Free energy of the Ising antiferromagnet in a field on the Union Jack lattice

The infinite Union Jack lattice has sites A and B in each cell (x,y). The bonds are A–A(1,0), A–A(0,1), A–B, A–B(−1,0), A–B(0,−1), A–B(−1,−1) and their translates, where a bare letter means cell 0. Each site has a spin + or −, and δᵢⱼ is 1 for equal spins and 0 otherwise, while uᵢ is 1 for + and 0 for −. The Boltzmann weight has a factor (3/5)^δᵢⱼ for each bond and (5/3)^uᵢ for each site. Up to a shift of the energy's zero, that is H = −ΣJσᵢσⱼ − hΣσᵢ with βJ = −0.255 and βh = 0.255. Z sums these weights on a box of N sites with free boundaries. Bound p = lim (ln Z)/N, which is −βf per site.

Bounds are rounded outwards (lower ones down, upper ones up). Gaps and percentages come from the printed numbers.

Give the states +, − independent probabilities (1/2, 1/2) on A; (5/8, 3/8) on B. By Gibbs–Bogoliubov, p is at least any state's entropy plus its mean log weight, here 0.67736 + (3/2) ln(3/5) + (9/16) ln(5/3), so p ≥ 0.1984.

Order the sites by y, then x, then letter, and write the weight as a product of one factor W per site, which depends on that site and on a few earlier ones, its shield. Summing over the last site turns its W into a number R(shield), and so on backwards, so each site multiplies Z by between min R and max R. Moving a positive factor from some sites in one W to their translates in another leaves p unchanged, and can make R more even. Each site is numbered 0, and its shield 1, 2, … is the first k of its list, but always includes those before the semicolon, with which it interacts.
A: B(−1,0), A(−1,0), B(0,−1), A(0,−1), B(−1,−1); B(1,−1), A(1,−1), B(2,−1), B(−2,0), A(2,−1), B(3,−1)
B: A; B(−1,0), B(1,−1), A(1,−1), B(0,−1), B(2,−1), A(2,−1), B(−2,0), A(−1,0), B(3,−1), A(3,−1)

With nothing moved, only the sites that interact with site 0 matter.
A: W = (3/5)^(−u₀ + δ₀₁ + δ₀₂ + δ₀₃ + δ₀₄ + δ₀₅), so R(+++++) = R(+−−−−) = R(−+−−−) = R(−−+−−) = R(−−−+−) = R(−−−−+) = 0.130 + 1 = 1.130, R(+++−−) = R(++−+−) = R(++−−+) = R(+−++−) = R(+−+−+) = R(+−−++) = R(−+++−) = R(−++−+) = R(−+−++) = R(−−+++) = 2×0.3600 = 0.7200, R(−−−−−) = 1.66667 + 0.07776 ≈ 1.744, and otherwise R = 0.8160.
B: W = (3/5)^(−u₀ + δ₀₁), so R(+) = 2, R(−) = 5/3 + 3/5 = 34/15.
Hence, rounding outwards, 0.7200 × 2 ≤ e^(2p) ≤ 1.745 × 34/15, and 0.182 ≤ p ≤ 0.688.

At k = 1, move factors from 2,5 of A to 0,3 of A; 4,5 of A to 0,1 of A; 1,2 of A to 0,1 of B; 4 of A to 0 of A; 1 of A to 0 of B and 1 of B to 0 of A.
A: W = (3/5)^(−u₀ + δ₀₁ + δ₀₂ + δ₀₃ + δ₀₄ + δ₀₅) · (7/6)^(δ₀₁ + δ₀₃ − δ₂₅ − δ₄₅) · (7/8)^δ₁₂ · (8/9)^(u₀ − u₁ − u₄) · (13/14)^u₀. The 32 sums run from R(+++−−) = 0.34125 + 0.30375 = 0.6450 to R(−−−−−) = 0.8844 + 0.0680 = 0.9524.
B: W = (3/5)^(−u₀ + δ₀₁) · (8/7)^δ₀₁ · (8/9)^u₀ · (14/13)^u₁, so R(+) = 128/117 + 14/13 = 254/117, R(−) = 40/27 + 24/35 = 2048/945.
Hence, rounding outwards, 0.6450 × 2048/945 ≤ e^(2p) ≤ 0.9524 × 254/117, and 0.167 ≤ p ≤ 0.364.

Next, arbitrary moved factors are optimized for each side separately, the lower one by a local search. The upper bound is then the Markov entropy decomposition, which replaces the entropy per site by that of a site given its shield. Gaps are relative to Δ = p − 0.1823, the gain over uniformly random states, which is 0.0881 at the midpoint of the best bounds.
k | shield states | p ≥ | p ≤ | gap/Δ | time
1 | 34 | 0.224 | 0.333 | 124% | 0.1 s
2 | 36 | 0.225 | 0.308 | 94% | 0.2 s
3 | 40 | 0.226 | 0.306 | 91% | 0.2 s
4 | 48 | 0.233 | 0.306 | 83% | 0.2 s
5 | 64 | 0.248 | 0.291 | 49% | 0.2 s
7 | 256 | 0.262 | 0.279 | 19% | 0.4 s
9 | 1,024 | 0.2655 | 0.2750 | 11% | 1 s
11 | 4,096 | 0.2685 | 0.2722 | 4.2% | 24 s

Adding B(0,−1) for B at k = 5 divides the gap by 1.7, while adding B(1,−1) for B at k = 3 removes 3.6% of it. The Bethe approximation, 0.2922, lies 23% of Δ above the best upper bound. At k = 7, the upper bound is 0.688 with nothing moved, 0.533 with one-site factors, 0.282 with pairs, 0.280 with triples and 0.279 with four-site factors, as with all factors.

The local distribution that attains the k = 11 upper bound has, uncertified, ⟨δᵢⱼ⟩ = 0.414 and ⟨uᵢ⟩ = 0.555, against 0.500 and 0.563 in the product state. With the weight (5/3)^(uᵢ) changed to w^(uᵢ), the bounds on p are these.
w | product state ≥ | k = 7 ≥ | k = 7 ≤
6/5 | 0.020 | 0.085 | 0.102
4/3 | 0.075 | 0.141 | 0.157
3/2 | 0.139 | 0.204 | 0.221
5/3 | 0.198 | 0.262 | 0.279
2 | 0.302 | 0.365 | 0.381
5/2 | 0.435 | 0.496 | 0.512
4 | 0.732 | 0.787 | 0.804